# Squares that vanish on the high-spin state: the three half-filled orbitals of VH⁻ with its V–H bond stretched to 3.60 Å, taken as a quartet

VH⁻, with its V–H bond stretched from 1.68 to 3.60 Å. It lies along z. We keep 3 electrons in 3 localized ROHF/def2-TZVP orbitals of the quartet, and freeze the other 22. Half filled in the mean field: 1 = dxy(V), 2 = dyz(V), 3 = dxz(V).

H = Σ h_pq E_pq + ½ Σ (pq|rs) (E_pq E_rs − δ_qr E_ps), where E_pq = a†_p↑ a_q↑ + a†_p↓ a_q↓. It is defined by these rounded integrals, in millihartree, with h_pq = h_qp and (pq|rs) = (qp|rs) = (rs|pq). Any others are zero.
h11 = −1675, h22 = −1674, h33 = −1674
(11|11) = 742, (11|22) = 685, (11|33) = 685, (22|22) = 744, (22|33) = 686, (33|33) = 744
(12|12) = 29, (13|13) = 29, (23|23) = 29

Proved bounds are rounded outwards. Means, estimates and other approximate numbers below are rounded one at a time, so a list of them can miss its exact total in the last digit, and one that shows as zero may just be small.

The determinant |↑↑↑⟩, with every spin up, is the only one with its spin, so it is an exact eigenstate. Its energy is E₀ = −1675 − 1674 − 1674 + 685 + 685 + 686 − 29 − 29 − 29 = −3054. Is it the lowest state of 3 electrons, and by how much? The aim is to decide that by writing H − E₀ as a sum of squares |A|² = A†A with nothing left over.

Diagonalizing in floating point finds no lower state, so try to prove that there is none.

## Which squares can appear

The squares must add up to zero in this state, so each A must annihilate it. Write E12 for E_pq with p = 1 and q = 2, n1 = E11 and T12 = E12 + E21. The state has no singlet pair to remove and no room to add one, so P_pp = a_p↓ a_p↑ and P_pq = a_q↓ a_p↑ + a_p↓ a_q↑ annihilate it, and so do their adjoints. No electron can move either, so E_pq − δ_pq annihilates it too. Operators that remove a triplet pair don't, so the repulsion of triplet pairs has to be disposed of in some other way. Between the pairs pq and rs it is (pr|qs) − (ps|qr), with the lower triangle
12: 656
13: 0, 656
23: 0, 0, 657

## Cancelling the triplet repulsion

Each electron has two partners, so for any symmetric matrix λ we may subtract λ(1) + λ(2) from the repulsion of every pair if we add 2 λ to h. With three orbitals, λ has just as many elements as the triplet matrix, and cancels it exactly. The diagonal needs λ_pp + λ_qq = (pp|qq) − (pq|pq), and the rest λ_pq = (pq|rr) − (pr|rq), where r is the third orbital:
λ11 = 327.5, λ22 = 328.5, λ33 = 328.5

What remains is H − E₀ = Σ M_xy P_x†P_y + f. Between the pairs pq and rs, M is half of (pr|qs) + (ps|qr) for the shifted repulsion:
P11: 87
P22: 29, 87
P33: 29, 29, 87
P12: 0, 0, 0, 29
P13: 0, 0, 0, 0, 29
P23: 0, 0, 0, 0, 0, 29
The one-electron part f vanishes in the high-spin state. With its highest level taken as zero, it is
f = 3 − 3 n1

## Paying for the one-electron part

Let N_s = Σ |P_pp|² + ½ Σ_{p<q} |P_pq|² count the singlet pairs. It equals (3.75 − S(S + 1))/2 for total spin S, and so does the same sum for the adjoints. Call the margin of a matrix the largest γ for which its quadratic form is still a sum of squares after subtracting γ N_s. It is the lowest eigenvalue between normalized pairs, which we round down and check exactly. M has the margin 58, but f favours pairing the electrons in its lowest eigenvectors, and has to be paid for first.

The squares of the adjoints supply one-electron terms. For different p, q and r,
P_pp P_pp† − P_pp† P_pp = 1 − n_p
P_pq P_pq† − P_pq† P_pq = 2 − n_p − n_q
P_pq P_pp† − P_pp† P_pq = −E_pq
P_rq P_rp† − P_rp† P_rq = −E_pq
So look for a symmetric Q with Σ Q_xy (P_y P_x† − P_x† P_y) = f, up to a multiple of the fixed number of electrons. Then what remains is Σ Q_xy P_y P_x† + Σ (M − Q)_xy P_x†P_y. The simplest solution pays for each level with its own P_pp, and for each hop with the P_pp of the lower of its two orbitals:
Q(P11, P11) = 3
Q has the margin 0 and M − Q has 55.9, so H − E₀ ≥ 55.9 N_s.

There are more unknowns than equations, so the other pairs can share the load. A numerical search for the largest total margin reaches about 57.8 (computed, not proved), and its rounded Q gains only 1.3 over the simplest solution, so we keep the simplest one.

## Result

So it is proved that the multiplet with S = 3/2 is the only ground state of this Hamiltonian, as Hund's first rule would suggest, with the energy −3054 exactly, and that every other spin lies above it by at least the amount in the table. Only these orbitals take part, and they were optimized for one spin, so this doesn't settle the molecule's own spin.
The last column comes from diagonalizing in floating point, and isn't part of the proof.

| S | N_s | lower bound on its energy minus E₀ | computed |
| --- | --- | --- | --- |
| 1/2 | 1.5 | 83.85 | 86.8 |

# The same method for the three half-filled orbitals of LiC at 2.20 Å, taken as a quartet

LiC, with its nuclei 2.20 Å apart along z. We keep 3 electrons in 3 localized ROHF/cc-pVDZ orbitals of the quartet, and freeze the other 6. Half filled in the mean field: 1 = pz(C), 2 = px(C), 3 = py(C).

H = Σ h_pq E_pq + ½ Σ (pq|rs) (E_pq E_rs − δ_qr E_ps), where E_pq = a†_p↑ a_q↑ + a†_p↓ a_q↓. It is defined by these rounded integrals, in millihartree, with h_pq = h_qp and (pq|rs) = (qp|rs) = (rs|pq). Any others are zero.
h11 = −1166, h22 = −1139, h33 = −1139
(11|11) = 503, (11|22) = 448, (11|33) = 448, (22|22) = 498, (22|33) = 449, (33|33) = 498
(12|12) = 28, (13|13) = 28, (23|23) = 24

The determinant |↑↑↑⟩, with every spin up, is the only one with its spin, so it is an exact eigenstate. Its energy is E₀ = −1166 − 1139 − 1139 + 448 + 448 + 449 − 28 − 28 − 24 = −2179. Is it the lowest state of 3 electrons, and by how much? The aim is to decide that by writing H − E₀ as a sum of squares |A|² = A†A with nothing left over.

Diagonalizing in floating point finds no lower state, so try to prove that there is none.

## Which squares can appear

The state has no singlet pair to remove and no room to add one, so P_pp = a_p↓ a_p↑ and P_pq = a_q↓ a_p↑ + a_p↓ a_q↑ annihilate it, and so do their adjoints. Operators that remove a triplet pair don't, so the repulsion of triplet pairs has to be disposed of in some other way. Between the pairs pq and rs it is (pr|qs) − (ps|qr), with the lower triangle
12: 420
13: 0, 420
23: 0, 0, 425

## Cancelling the triplet repulsion

Each electron has two partners, so for any symmetric matrix λ we may subtract λ(1) + λ(2) from the repulsion of every pair if we add 2 λ to h. The diagonal needs λ_pp + λ_qq = (pp|qq) − (pq|pq), and the rest λ_pq = (pq|rr) − (pr|rq), where r is the third orbital:
λ11 = 207.5, λ22 = 212.5, λ33 = 212.5

What remains is H − E₀ = Σ M_xy P_x†P_y + f. Between the pairs pq and rs, M is half of (pr|qs) + (ps|qr) for the shifted repulsion:
P11: 88
P22: 28, 73
P33: 28, 24, 73
P12: 0, 0, 0, 28
P13: 0, 0, 0, 0, 28
P23: 0, 0, 0, 0, 0, 24
The one-electron part f vanishes in the high-spin state. With its highest level taken as zero, it is
f = 37 − 37 n1

## Paying for the one-electron part

Let N_s = Σ |P_pp|² + ½ Σ_{p<q} |P_pq|² count the singlet pairs. It equals (3.75 − S(S + 1))/2 for total spin S, and so does the same sum for the adjoints. M has the margin 48, but f favours pairing the electrons in its lowest eigenvectors, and has to be paid for first.

The simplest solution pays for each level with its own P_pp, and for each hop with the P_pp of the lower of its two orbitals:
Q(P11, P11) = 37
Q has the margin 0 and M − Q has 28.2, so H − E₀ ≥ 28.2 N_s.

A numerical search for the largest total margin reaches about 43.6 (computed, not proved), and its rounded Q is
Q(P11, P11) = 40, Q(P22, P22) = 9, Q(P33, P33) = 9, Q(P12, P12) = 6, Q(P13, P13) = 6, Q(P11, P22) = 19, Q(P11, P33) = 19, Q(P22, P33) = 9
Q has the margin −0.1 and M − Q has 43.4, so H − E₀ ≥ 43.3 N_s.

## Result

So it is proved that the multiplet with S = 3/2 is the only ground state of this Hamiltonian, as Hund's first rule would suggest, with the energy −2179 exactly, and that every other spin lies above it by at least the amount in the table. Only these orbitals take part, and they were optimized for one spin, so this doesn't settle the molecule's own spin.
The last column comes from diagonalizing in floating point, and isn't part of the proof.

| S | N_s | lower bound on its energy minus E₀ | computed |
| --- | --- | --- | --- |
| 1/2 | 1.5 | 64.95 | 67.3 |

# The same method for the three half-filled orbitals of CoCl⁺ at 1.80 Å, taken as a quartet

CoCl⁺, with its nuclei 1.80 Å apart along z. We keep 3 electrons in 3 localized ROHF/def2-TZVP orbitals of the quartet, and freeze the other 40. Half filled in the mean field: 1 = dxy(Co), 2 = dxz(Co), 3 = d′(Co).

H = Σ h_pq E_pq + ½ Σ (pq|rs) (E_pq E_rs − δ_qr E_ps), where E_pq = a†_p↑ a_q↑ + a†_p↓ a_q↓. It is defined by these rounded integrals, in millihartree, with h_pq = h_qp and (pq|rs) = (qp|rs) = (rs|pq). Any others are zero.
h11 = −2717, h22 = −2672, h33 = −2620
(11|11) = 986, (11|22) = 886, (11|33) = 862, (22|22) = 936, (22|33) = 848, (33|33) = 893
(12|12) = 37, (13|13) = 37, (23|23) = 33

The determinant |↑↑↑⟩, with every spin up, is the only one with its spin, so it is an exact eigenstate. Its energy is E₀ = −2717 − 2672 − 2620 + 886 + 862 + 848 − 37 − 37 − 33 = −5520. Is it the lowest state of 3 electrons, and by how much? The aim is to decide that by writing H − E₀ as a sum of squares |A|² = A†A with nothing left over.

Diagonalizing in floating point finds no lower state, so try to prove that there is none.

## Which squares can appear

The state has no singlet pair to remove and no room to add one, so P_pp = a_p↓ a_p↑ and P_pq = a_q↓ a_p↑ + a_p↓ a_q↑ annihilate it, and so do their adjoints. Operators that remove a triplet pair don't, so the repulsion of triplet pairs has to be disposed of in some other way. Between the pairs pq and rs it is (pr|qs) − (ps|qr), with the lower triangle
12: 849
13: 0, 825
23: 0, 0, 815

## Cancelling the triplet repulsion

Each electron has two partners, so for any symmetric matrix λ we may subtract λ(1) + λ(2) from the repulsion of every pair if we add 2 λ to h. The diagonal needs λ_pp + λ_qq = (pp|qq) − (pq|pq), and the rest λ_pq = (pq|rr) − (pr|rq), where r is the third orbital:
λ11 = 429.5, λ22 = 419.5, λ33 = 395.5

What remains is H − E₀ = Σ M_xy P_x†P_y + f. Between the pairs pq and rs, M is half of (pr|qs) + (ps|qr) for the shifted repulsion:
P11: 127
P22: 37, 97
P33: 37, 33, 102
P12: 0, 0, 0, 37
P13: 0, 0, 0, 0, 37
P23: 0, 0, 0, 0, 0, 33
The one-electron part f vanishes in the high-spin state. With its highest level taken as zero, it is
f = 33 − 29 n1 − 4 n2

## Paying for the one-electron part

Let N_s = Σ |P_pp|² + ½ Σ_{p<q} |P_pq|² count the singlet pairs. It equals (3.75 − S(S + 1))/2 for total spin S, and so does the same sum for the adjoints. M has the margin 66, but f favours pairing the electrons in its lowest eigenvectors, and has to be paid for first.

The simplest solution pays for each level with its own P_pp, and for each hop with the P_pp of the lower of its two orbitals:
Q(P11, P11) = 29, Q(P22, P22) = 4
Q has the margin 0 and M − Q has 58.2, so H − E₀ ≥ 58.2 N_s.

A numerical search for the largest total margin reaches about 66.0 (computed, not proved), and its rounded Q is
Q(P11, P11) = 25, Q(P22, P22) = 1, Q(P12, P12) = 4, Q(P13, P13) = 1, Q(P11, P22) = 4, Q(P11, P33) = 1
Q has the margin −0.1 and M − Q has 65.8, so H − E₀ ≥ 65.7 N_s.

## Result

So it is proved that the multiplet with S = 3/2 is the only ground state of this Hamiltonian, as Hund's first rule would suggest, with the energy −5520 exactly, and that every other spin lies above it by at least the amount in the table. Only these orbitals take part, and they were optimized for one spin, so this doesn't settle the molecule's own spin.
The last column comes from diagonalizing in floating point, and isn't part of the proof.

| S | N_s | lower bound on its energy minus E₀ | computed |
| --- | --- | --- | --- |
| 1/2 | 1.5 | 98.55 | 102.9 |

# The same method for the three half-filled orbitals of VOH⁻ with its O–H bond stretched to 1.30 Å, taken as a quartet

VOH⁻, with its O–H bond stretched from 0.96 to 1.30 Å. It lies in the xy plane. We keep 3 electrons in 3 localized ROHF/def2-SVP orbitals of the quartet, and freeze the other 30. Half filled in the mean field: 1 = dxy(V), 2 = dxz(V), 3 = dz²(V).

H = Σ h_pq E_pq + ½ Σ (pq|rs) (E_pq E_rs − δ_qr E_ps), where E_pq = a†_p↑ a_q↑ + a†_p↓ a_q↓. It is defined by these rounded integrals, in millihartree, with h_pq = h_qp and (pq|rs) = (qp|rs) = (rs|pq). Any others are zero.
h11 = −1541, h22 = −1560, h33 = −1538, h13 = −6
(11|11) = 729, (11|22) = 673, (11|33) = 659, (22|22) = 729, (22|33) = 684, (33|33) = 719
(12|12) = 28, (13|13) = 32, (23|23) = 20
(11|13) = 4, (22|13) = 3, (33|13) = 3

The determinant |↑↑↑⟩, with every spin up, is the only one with its spin, so it is an exact eigenstate. Its energy is E₀ = −1541 − 1560 − 1538 + 673 + 659 + 684 − 28 − 32 − 20 = −2703. Is it the lowest state of 3 electrons, and by how much? The aim is to decide that by writing H − E₀ as a sum of squares |A|² = A†A with nothing left over.

Diagonalizing in floating point finds no lower state, so try to prove that there is none.

## Which squares can appear

The state has no singlet pair to remove and no room to add one, so P_pp = a_p↓ a_p↑ and P_pq = a_q↓ a_p↑ + a_p↓ a_q↑ annihilate it, and so do their adjoints. Operators that remove a triplet pair don't, so the repulsion of triplet pairs has to be disposed of in some other way. Between the pairs pq and rs it is (pr|qs) − (ps|qr), with the lower triangle
12: 645
13: 0, 627
23: −3, 0, 664

## Cancelling the triplet repulsion

Each electron has two partners, so for any symmetric matrix λ we may subtract λ(1) + λ(2) from the repulsion of every pair if we add 2 λ to h. The diagonal needs λ_pp + λ_qq = (pp|qq) − (pq|pq), and the rest λ_pq = (pq|rr) − (pr|rq), where r is the third orbital:
λ11 = 304, λ22 = 341, λ33 = 323, λ13 = 3

What remains is H − E₀ = Σ M_xy P_x†P_y + f. Between the pairs pq and rs, M is half of (pr|qs) + (ps|qr) for the shifted repulsion:
P11: 121
P22: 28, 47
P33: 32, 20, 73
P12: 0, 0, 0, 28
P13: 1, 0, 0, 0, 32
P23: 0, 0, 0, 0, 0, 20
The one-electron part f vanishes in the high-spin state. With its highest level taken as zero, it is
f = 69 − 55 n1 − 14 n3

## Paying for the one-electron part

Let N_s = Σ |P_pp|² + ½ Σ_{p<q} |P_pq|² count the singlet pairs. It equals (3.75 − S(S + 1))/2 for total spin S, and so does the same sum for the adjoints. M has the margin 34.4, but f favours pairing the electrons in its lowest eigenvectors, and has to be paid for first.

The simplest solution pays for each level with its own P_pp, and for each hop with the P_pp of the lower of its two orbitals:
Q(P11, P11) = 55, Q(P33, P33) = 14
Q has the margin 0 and M − Q has 26.2, so H − E₀ ≥ 26.2 N_s.

A numerical search for the largest total margin reaches about 34.5 (computed, not proved), and its rounded Q is
Q(P11, P11) = 42, Q(P22, P22) = 2, Q(P33, P33) = 1, Q(P13, P13) = 15, Q(P11, P22) = 7, Q(P11, P33) = −1
Q has the margin 0 and M − Q has 33.4, so H − E₀ ≥ 33.4 N_s.

## Result

So it is proved that the multiplet with S = 3/2 is the only ground state of this Hamiltonian, as Hund's first rule would suggest, with the energy −2703 exactly, and that every other spin lies above it by at least the amount in the table. Only these orbitals take part, and they were optimized for one spin, so this doesn't settle the molecule's own spin.
The last column comes from diagonalizing in floating point, and isn't part of the proof.

| S | N_s | lower bound on its energy minus E₀ | computed |
| --- | --- | --- | --- |
| 1/2 | 1.5 | 50.1 | 69.4 |

# The same method for the three half-filled orbitals of VOH⁻ with its O–H bond stretched to 1.90 Å, taken as a quartet

VOH⁻, with its O–H bond stretched from 0.96 to 1.90 Å. It lies in the xy plane. We keep 3 electrons in 3 localized ROHF/def2-SVP orbitals of the quartet, and freeze the other 30. Half filled in the mean field: 1 = d(V), 2 = dxz(V), 3 = dz²(V).

H = Σ h_pq E_pq + ½ Σ (pq|rs) (E_pq E_rs − δ_qr E_ps), where E_pq = a†_p↑ a_q↑ + a†_p↓ a_q↓. It is defined by these rounded integrals, in millihartree, with h_pq = h_qp and (pq|rs) = (qp|rs) = (rs|pq). Any others are zero.
h11 = −1521, h22 = −1568, h33 = −1548, h13 = −13
(11|11) = 693, (11|22) = 658, (11|33) = 646, (22|22) = 733, (22|33) = 686, (33|33) = 723
(12|12) = 28, (13|13) = 31, (23|23) = 21
(11|13) = 9, (22|13) = 6, (33|13) = 7

The determinant |↑↑↑⟩, with every spin up, is the only one with its spin, so it is an exact eigenstate. Its energy is E₀ = −1521 − 1568 − 1548 + 658 + 646 + 686 − 28 − 31 − 21 = −2727. Is it the lowest state of 3 electrons, and by how much? The aim is to decide that by writing H − E₀ as a sum of squares |A|² = A†A with nothing left over.

Diagonalizing in floating point finds no lower state, so try to prove that there is none.

## Which squares can appear

The state has no singlet pair to remove and no room to add one, so P_pp = a_p↓ a_p↑ and P_pq = a_q↓ a_p↑ + a_p↓ a_q↑ annihilate it, and so do their adjoints. Operators that remove a triplet pair don't, so the repulsion of triplet pairs has to be disposed of in some other way. Between the pairs pq and rs it is (pr|qs) − (ps|qr), with the lower triangle
12: 630
13: 0, 615
23: −6, 0, 665

## Cancelling the triplet repulsion

Each electron has two partners, so for any symmetric matrix λ we may subtract λ(1) + λ(2) from the repulsion of every pair if we add 2 λ to h. The diagonal needs λ_pp + λ_qq = (pp|qq) − (pq|pq), and the rest λ_pq = (pq|rr) − (pr|rq), where r is the third orbital:
λ11 = 290, λ22 = 340, λ33 = 325, λ13 = 6

What remains is H − E₀ = Σ M_xy P_x†P_y + f. Between the pairs pq and rs, M is half of (pr|qs) + (ps|qr) for the shifted repulsion:
P11: 113
P22: 28, 53
P33: 31, 21, 73
P12: 0, 0, 0, 28
P13: 3, 0, 1, 0, 31
P23: 0, 0, 0, 0, 0, 21
The one-electron part f vanishes in the high-spin state. With its highest level taken as zero, it is
f = 63 − 53 n1 − 10 n3 − T13

## Paying for the one-electron part

Let N_s = Σ |P_pp|² + ½ Σ_{p<q} |P_pq|² count the singlet pairs. It equals (3.75 − S(S + 1))/2 for total spin S, and so does the same sum for the adjoints. M has the margin 38.3, but f favours pairing the electrons in its lowest eigenvectors, and has to be paid for first.

The simplest solution pays for each level with its own P_pp, and for each hop with the P_pp of the lower of its two orbitals:
Q(P11, P11) = 53, Q(P33, P33) = 10, Q(P11, P13) = 1
Q has the margin −0.1 and M − Q has 26.4, so H − E₀ ≥ 26.3 N_s.

A numerical search for the largest total margin reaches about 38.4 (computed, not proved), and its rounded Q is
Q(P11, P11) = 43, Q(P22, P22) = 2, Q(P13, P13) = 12, Q(P11, P22) = 8, Q(P11, P13) = 1, Q(P22, P13) = −1
Q has the margin 0 and M − Q has 37.4, so H − E₀ ≥ 37.4 N_s.

## Result

So it is proved that the multiplet with S = 3/2 is the only ground state of this Hamiltonian, as Hund's first rule would suggest, with the energy −2727 exactly, and that every other spin lies above it by at least the amount in the table. Only these orbitals take part, and they were optimized for one spin, so this doesn't settle the molecule's own spin.
The last column comes from diagonalizing in floating point, and isn't part of the proof.

| S | N_s | lower bound on its energy minus E₀ | computed |
| --- | --- | --- | --- |
| 1/2 | 1.5 | 56.1 | 70.5 |

# The same method for the three half-filled orbitals of VOH⁻ with its O–H bond stretched to 2.30 Å, taken as a quartet

VOH⁻, with its O–H bond stretched from 0.96 to 2.30 Å. It lies in the xy plane. Bond lengths in Å: V–O 1.85. We keep 3 electrons in 3 localized ROHF/def2-SVP orbitals of the quartet, and freeze the other 30. Half filled in the mean field: 1 = d(V), 2 = dxz(V), 3 = dz²(V).

H = Σ h_pq E_pq + ½ Σ (pq|rs) (E_pq E_rs − δ_qr E_ps), where E_pq = a†_p↑ a_q↑ + a†_p↓ a_q↓. It is defined by these rounded integrals, in millihartree, with h_pq = h_qp and (pq|rs) = (qp|rs) = (rs|pq). Any others are zero.
h11 = −1486, h22 = −1567, h33 = −1548, h13 = −18
(11|11) = 655, (11|22) = 641, (11|33) = 630, (22|22) = 734, (22|33) = 687, (33|33) = 723
(12|12) = 28, (13|13) = 31, (23|23) = 21
(11|13) = 11, (22|13) = 8, (33|13) = 9

The determinant |↑↑↑⟩, with every spin up, is the only one with its spin, so it is an exact eigenstate. Its energy is E₀ = −1486 − 1567 − 1548 + 641 + 630 + 687 − 28 − 31 − 21 = −2723. Is it the lowest state of 3 electrons, and by how much? The aim is to decide that by writing H − E₀ as a sum of squares |A|² = A†A with nothing left over.

Diagonalizing in floating point finds no lower state, so try to prove that there is none.

## Which squares can appear

The state has no singlet pair to remove and no room to add one, so P_pp = a_p↓ a_p↑ and P_pq = a_q↓ a_p↑ + a_p↓ a_q↑ annihilate it, and so do their adjoints. Operators that remove a triplet pair don't, so the repulsion of triplet pairs has to be disposed of in some other way. Between the pairs pq and rs it is (pr|qs) − (ps|qr), with the lower triangle
12: 613
13: 0, 599
23: −8, 0, 666

## Cancelling the triplet repulsion

Each electron has two partners, so for any symmetric matrix λ we may subtract λ(1) + λ(2) from the repulsion of every pair if we add 2 λ to h. The diagonal needs λ_pp + λ_qq = (pp|qq) − (pq|pq), and the rest λ_pq = (pq|rr) − (pr|rq), where r is the third orbital:
λ11 = 273, λ22 = 340, λ33 = 326, λ13 = 8

What remains is H − E₀ = Σ M_xy P_x†P_y + f. Between the pairs pq and rs, M is half of (pr|qs) + (ps|qr) for the shifted repulsion:
P11: 109
P22: 28, 54
P33: 31, 21, 71
P12: 0, 0, 0, 28
P13: 3, 0, 1, 0, 31
P23: 0, 0, 0, 0, 0, 21
The one-electron part f vanishes in the high-spin state. With its highest level taken as zero, it is
f = 62 − 53 n1 − 9 n3 − 2 T13

## Paying for the one-electron part

Let N_s = Σ |P_pp|² + ½ Σ_{p<q} |P_pq|² count the singlet pairs. It equals (3.75 − S(S + 1))/2 for total spin S, and so does the same sum for the adjoints. M has the margin 38.7, but f favours pairing the electrons in its lowest eigenvectors, and has to be paid for first.

The simplest solution pays for each level with its own P_pp, and for each hop with the P_pp of the lower of its two orbitals:
Q(P11, P11) = 53, Q(P33, P33) = 9, Q(P11, P13) = 2
Q has the margin −0.2 and M − Q has 24.1, so H − E₀ ≥ 23.9 N_s.

A numerical search for the largest total margin reaches about 38.7 (computed, not proved), and its rounded Q is
Q(P11, P11) = 43, Q(P22, P22) = 2, Q(P12, P12) = 1, Q(P13, P13) = 12, Q(P11, P22) = 9, Q(P11, P33) = 2, Q(P11, P13) = 2, Q(P22, P13) = −1
Q has the margin −0.5 and M − Q has 37.6, so H − E₀ ≥ 37.1 N_s.

## Result

So it is proved that the multiplet with S = 3/2 is the only ground state of this Hamiltonian, as Hund's first rule would suggest, with the energy −2723 exactly, and that every other spin lies above it by at least the amount in the table. Only these orbitals take part, and they were optimized for one spin, so this doesn't settle the molecule's own spin.
The last column comes from diagonalizing in floating point, and isn't part of the proof.

| S | N_s | lower bound on its energy minus E₀ | computed |
| --- | --- | --- | --- |
| 1/2 | 1.5 | 55.65 | 69.8 |